Density-matrix bounds for HAsF as the As–F bond stretches, (5e, 5o)

The model geometry is Cs, with these bond lengths in Å: As–F 1.75; As–H 1.54. Angle: H–As–F 95°. From there As–F is set to r = 1.5, 1.75, 2.1, 2.5, 3, 3.5 and 4.4 Å, the pieces moving rigidly. At each point H is the Coulomb Hamiltonian of 5 electrons in the 5 natural orbitals of a ²A″ CASSCF/cc-pVDZ solution, with 19 inner orbitals (14 a′, 5 a″) kept full. This finite model is defined by its integrals in double precision, and its lower bounds say nothing about the continuum.

Orbitals at 1.75 Å (Cs labels; main atomic weights):
1 (a′): σ(As–F); F 2p 69%, As 4p 24%
2 (a′): σ(As–H); H 1s 48%, As 4p 43%
3 (a″): As 4pπ
4 (a′): σ*(As–H); H 1s 41%, As 4p 40%
5 (a′): σ*(As–F); As 4p 56%, F 2p 11%, non-valence 23%

E(r) is H's lowest doublet eigenvalue, in millihartree (mEh) from −2334.178 hartree. The correlation energy will mean its depth below Φ, the high-spin determinant of these orbitals with most weight in that state. How do the lower bounds hold up along this path, and what do they prove about its shape?

Energy bounds are rounded outwards (lower ones down, upper ones up). The gaps and percentages that follow come from the printed numbers, and are rounded up where marked ≤.

⟨H⟩ is linear in the one- and two-electron density matrices (the moments), so its minimum under conditions that every state obeys is a lower bound, here certified in interval arithmetic. The minimizing moments are called the optimum. With annihilators a, occupations n = a†a and their total N, ⟨B†B⟩ ≥ 0 for any linear combination B of monomials aa (D), a†a† (Q) or a†a (G). For aaa (T1) or a†aa (T2), the three-electron terms cancel in ⟨B†B + BB†⟩ ≥ 0. With S_z = S = 1/2, the sum rules are ⟨X(N↑ − 3)⟩ = ⟨X(N↓ − 2)⟩ = ⟨XS₊⟩ = 0 for X = 1 or a†a.

Full CI gives the trial state Ψ (²A″), which is numerically exact, so the gaps below are the lower bounds' own slack.
r | natural occupations | weight of Φ | correlation energy | E ≤
1.5 Å | 1.99 1.97 1.00 0.03 0.01 | 0.98 | 32.5 | 22.147
1.75 Å | 1.98 1.97 1.00 0.03 0.02 | 0.97 | 39.2 | −38.908
2.1 Å | 1.97 1.93 1.00 0.07 0.03 | 0.95 | 54.9 | −12.701
2.5 Å | 1.97 1.75 1.00 0.25 0.03 | 0.85 | 95.5 | 30.685
3 Å | 1.97 1.36 1.00 0.64 0.03 | 0.60 | 174 | 53.309
3.5 Å | 1.97 1.15 1.00 0.85 0.03 | 0.46 | 234 | 57.964
4.4 Å | 1.97 1.03 1.00 0.97 0.03 | 0.38 | 289 | 59.263
At 3.5 Å and 4.4 Å, Φ is a poor reference. It may lie well above the Hartree–Fock determinant, which would make the relative gaps there look smaller.

Lower bounds, with each gap as a share of the correlation energy:
r | DQ | DQG | DQG+T1 | DQG+T1+T2
1.5 Å | 13.11 (28%) | 22.032 (0.35%) | 22.144 (0.0092%) | 22.146 (≤ 0.0031%)
1.75 Å | −51.31 (32%) | −39.174 (0.68%) | −38.915 (0.018%) | −38.909 (≤ 0.0026%)
2.1 Å | −27.28 (27%) | −13.294 (1.1%) | −12.728 (0.049%) | −12.702 (≤ 0.0019%)
2.5 Å | 16.48 (15%) | 29.659 (1.1%) | 30.620 (0.068%) | 30.683 (≤ 0.0021%)
3 Å | 38.25 (8.7%) | 52.289 (0.59%) | 53.240 (0.040%) | 53.307 (≤ 0.0012%)
3.5 Å | 41.73 (6.9%) | 57.134 (0.35%) | 57.909 (0.024%) | 57.962 (≤ 0.00086%)
4.4 Å | 41.60 (6.1%) | 58.583 (0.24%) | 59.209 (0.019%) | 59.262 (≤ 0.00035%)
mean seconds | 0.1 | 0.2 | 0.4 | 1.7

Next is the DQG optimum, uncertified. An eigenvalue is the least value of a condition's mean square over B with coefficients of norm 1 (– if above −10⁻⁵).
r | DQG gap | largest difference from Ψ's occupations | T1 eigenvalue | T2 eigenvalue | gap closed by T1
1.5 Å | 0.115 | 0.0001 | −0.00033 | −0.00060 | 97%
1.75 Å | 0.266 | 0.0004 | −0.00085 | −0.0013 | 97%
2.1 Å | 0.593 | 0.0009 | −0.0025 | −0.0038 | 95%
2.5 Å | 1.026 | 0.0019 | −0.0057 | −0.0087 | 94%
3 Å | 1.020 | 0.0026 | −0.0083 | −0.012 | 93%
3.5 Å | 0.830 | 0.0036 | −0.0099 | −0.013 | 93%
4.4 Å | 0.680 | 0.0025 | −0.011 | −0.013 | 92%

At 1.75 Å, Ψ has the leading weights |22100⟩ 0.973, |20120⟩ 0.0093, |02102⟩ 0.0061 (digits are occupations of that point's natural orbitals, in order). The DQG optimum violates T2, for example on orbitals 3 [As 4pπ] and 4 [σ*(As–H)]. For B = a†₄↑a₃↓a₃↑ (braces are anticommutators), {B†, B} = n₃↑n₃↓(1−n₄↑) + (1−n₃↑)(1−n₃↓)n₄↑ = n₄↑ + n₃↑n₃↓ − n₃↑n₄↑ − n₃↓n₄↑ has the rounded mean 0.0000 in Ψ, but −0.0002 in that optimum. Alone, this inequality gives E ≥ −39.170, closing 1.5% of the gap.

That optimum also violates T1, for example on orbitals 1 [σ(As–F)] and 3 [As 4pπ]. For B = a₃↓a₃↑a₁↓, {B†, B} = n₁↓n₃↑n₃↓ + (1−n₁↓)(1−n₃↑)(1−n₃↓) = 1 − n₁↓ − n₃↑ − n₃↓ + n₁↓n₃↑ + n₁↓n₃↓ + n₃↑n₃↓ has the rounded mean 0.0000 in Ψ, but −0.0003 in that optimum. Alone, this inequality gives E ≥ −39.171, closing 1.1% of the gap.

At 2.5 Å, where the DQG gap is largest in mEh, Ψ has the leading weights |22100⟩ 0.850, |20120⟩ 0.115, |21110⟩ 0.019. The DQG optimum violates T1, for example on orbitals 1 [σ(As–H)], 2 [σ(As–F)], 4 [σ*(As–F)] and 5 [σ*(As–H)]. Take B₁ = a₅↓a₄↑a₁↓ and B₂ = a₅↓a₂↓a₁↑.
rounded mean of | Ψ | DQG
{B₁†, B₁} = n₁↓n₄↑n₅↓ + (1−n₁↓)(1−n₄↑)(1−n₅↓) = 1 − n₁↓ − n₄↑ − n₅↓ + n₁↓n₄↑ + n₁↓n₅↓ + n₄↑n₅↓ | 0.0015 | 0.0005
{B₂†, B₂} = n₁↑n₂↓n₅↓ + (1−n₁↑)(1−n₂↓)(1−n₅↓) | 0.0005 | −0.0004
{B₁†, B₂} = [n₅↓ + (1−n₅↓)]a†₁↓a†₄↑a₂↓a₁↑ = a†₁↓a†₄↑a₂↓a₁↑ | 0.0002 | 0.0020
The last column's −0.0004 for B₂ is already impossible, and the cross term makes it worse. For B = B₁ − B₂, ⟨B†B + BB†⟩ = 0.0005 − 0.0004 − 2×0.0020 = −0.0039, against 0.0016 in Ψ. Alone, this 2×2 block gives E ≥ 29.676, closing 1.7% of the gap.

That optimum also violates T2, for example on orbitals 1 [σ(As–H)], 2 [σ(As–F)], 4 [σ*(As–F)] and 5 [σ*(As–H)]. Take B₁ = a†₁↑a₅↑a₂↓ and B₂ = a†₁↑a₄↑a₁↓.
rounded mean of | Ψ | DQG
{B₁†, B₁} = (1−n₁↑)n₂↓n₅↑ + n₁↑(1−n₂↓)(1−n₅↑) = n₁↑ − n₁↑n₂↓ − n₁↑n₅↑ + n₂↓n₅↑ | 0.1429 | 0.1400
{B₂†, B₂} = (1−n₁↑)n₁↓n₄↑ + n₁↑(1−n₁↓)(1−n₄↑) | 0.0017 | −0.0006
{B₁†, B₂} = [(1−n₁↑) + n₁↑]a†₂↓a†₅↑a₄↑a₁↓ = a†₂↓a†₅↑a₄↑a₁↓ | 0.0106 | 0.0152
The last column's −0.0006 for B₂ is already impossible, and the cross term makes it worse. For B = B₁ − 6B₂, ⟨B†B + BB†⟩ = 0.1400 − 36×0.0006 − 12×0.0152 = −0.0640, against 0.0769 in Ψ. Alone, this 2×2 block gives E ≥ 29.673, closing 1.4% of the gap.

At 4.4 Å, Ψ has the leading weights |22100⟩ 0.384, |20120⟩ 0.353, |21110⟩ 0.244. The DQG optimum violates T2, for example on orbitals 1 [σ(As–H)], 2 [σ(As–F)], 4 [σ*(As–F)] and 5 [σ*(As–H)]. Take B₁ = a†₂↓a₅↓a₁↓ and B₂ = a†₄↑a₅↓a₁↑.
rounded mean of | Ψ | DQG
{B₁†, B₁} = n₁↓(1−n₂↓)n₅↓ + (1−n₁↓)n₂↓(1−n₅↓) = n₂↓ − n₁↓n₂↓ + n₁↓n₅↓ − n₂↓n₅↓ | 0.002 | 0.001
{B₂†, B₂} = n₁↑(1−n₄↑)n₅↓ + (1−n₁↑)n₄↑(1−n₅↓) | 0.001 | 0.000
{B₁†, B₂} = −[n₅↓ + (1−n₅↓)]a†₁↓a†₄↑a₂↓a₁↑ = −a†₁↓a†₄↑a₂↓a₁↑ | 0.000 | 0.006
In the last column B₂ has a mean square of about zero, which by Cauchy–Schwarz leaves no room for such a cross term. For B = B₁ − B₂, ⟨B†B + BB†⟩ = 0.001 + 0.000 − 2×0.006 = −0.011, against 0.003 in Ψ. Alone, this 2×2 block, the better of two tried, gives E ≥ 58.671, closing 13% of the gap.

One point's lower bound and another's upper bound enclose E(4.4 Å) − E(1.75 Å), which the trial energies put at 98.171.
conditions | at least | at most | width over that
DQG | 58.583 − (−38.908) = 97.491 | 59.263 − (−39.174) = 98.437 | 0.96%
DQG+T1 | 59.209 − (−38.908) = 98.117 | 59.263 − (−38.915) = 98.178 | 0.062%
DQG+T1+T2 | 59.262 − (−38.908) = 98.17 | 59.263 − (−38.909) = 98.172 | 0.0020%
DQ proves that 1.75 Å is the lowest of these points in this orbital space.